A Delsarte–Yudin test of a Reed–Solomon code of length 7 and dimension 2 over GF(11) as a ground state of 1/(r² + 2) on S⁶⁹

N = 121 classical particles lie on the unit sphere in ℝ⁷⁰, and r is the chord between two. The energy E sums 1/(r² + 2) over all 7260 pairs, and E₀ is its minimum. The candidate is the values of all polynomials of degree below 2 over GF(11) at 7 fixed points, with each symbol replaced by a vertex of a regular simplex in ℝ¹⁰ centred at 0 and the whole vector normalized.

Bounds are rounded outwards (lower ones down, upper ones up). Unlike other decimals, differences from a bound (also as percentages) use its printed value.

Words that differ in w places have the inner product 1 − (11/70)w. Any 2 symbols determine a word, so inclusion–exclusion counts its partners as 70 at w = 6, 50 at w = 7.

With t = x·y = 1 − r²/2, a pair has f(t) = 1/(4 − 2t). The zonal polynomials of S⁶⁹ are P₁ = t, P₂ = (70t² − 1)/69, P₃ = (24t³ − t)/23, … Decimals are calculated from unrounded values, and then rounded.
t | partners n | f | P₂ | P₃
−1/10 | 50 | 5/21 | −1/230 | 19/5750
2/35 | 70 | 35/136 | −9/805 | −2258/986125
So E/N = ½ Σ n f = 42725/2856. The candidate's structure factors S_k = 1 + Σ n P_k are S₁ = 0, S₂ = 0, S₃ = 28314/28175, so it's a 2-design. Any configuration's S_k are sums of squares, and for h = Σ c_k P_k,
2E/N = 121c₀ − h(1) + Σ n (f − h) + Σ_(k≥1) c_k S_k.
A bound needs h ≤ f and c₁, c₂, … ≥ 0.

Interpolating f at its own −1/10, −1/10, 2/35, 2/35 gives Newton coefficients 5/21, 50/441, 125/2142, 625/20808, and h = 42635/169932 + 0.12625863 P₁ + (41975/679728) P₂ + (14375/499392) P₃. It proves E₀/N ≥ 14.94527, and misses the candidate by (c₃S₃)/2 ≈ 0.0145.

In an ideal 2-design, the 120 partners would have Σt = −1, Σt² = 51/70. Radau quadrature puts them at −1 and the root of 8330t + 19, that is at −1, −0.0023, with weights 0.73, 119.27. Let h touch f nearby. The divided differences of f at −1, 0, 0 are
order 0: 1/6, 1/4, 1/4
order 1: 1/12, 1/8
order 2: 1/24
Newton's products expand as
t + 1 = 1 + P₁
(t + 1)t = 1/70 + P₁ + (69/70) P₂
So h = 421/1680 + (1/8) P₁ + (23/560) P₂. The slack f − h = (1/24)(t + 1)t²/(2 − t) is nonnegative on [−1, 1). Hence E₀/N ≥ (121c₀ − h(1))/2 = (121 × 421/1680 − 5/12)/2, and
14.95267 ≤ E₀/N ≤ 14.95974.

These bounds differ by 0.00707, which is 7.5% of the 0.0944 saved over random positions. Of the slack, 63.3% comes from t = −1/10 and 36.7% from t = 2/35.

Lower degrees give 14.937 (degree 1, contacts at −0.008).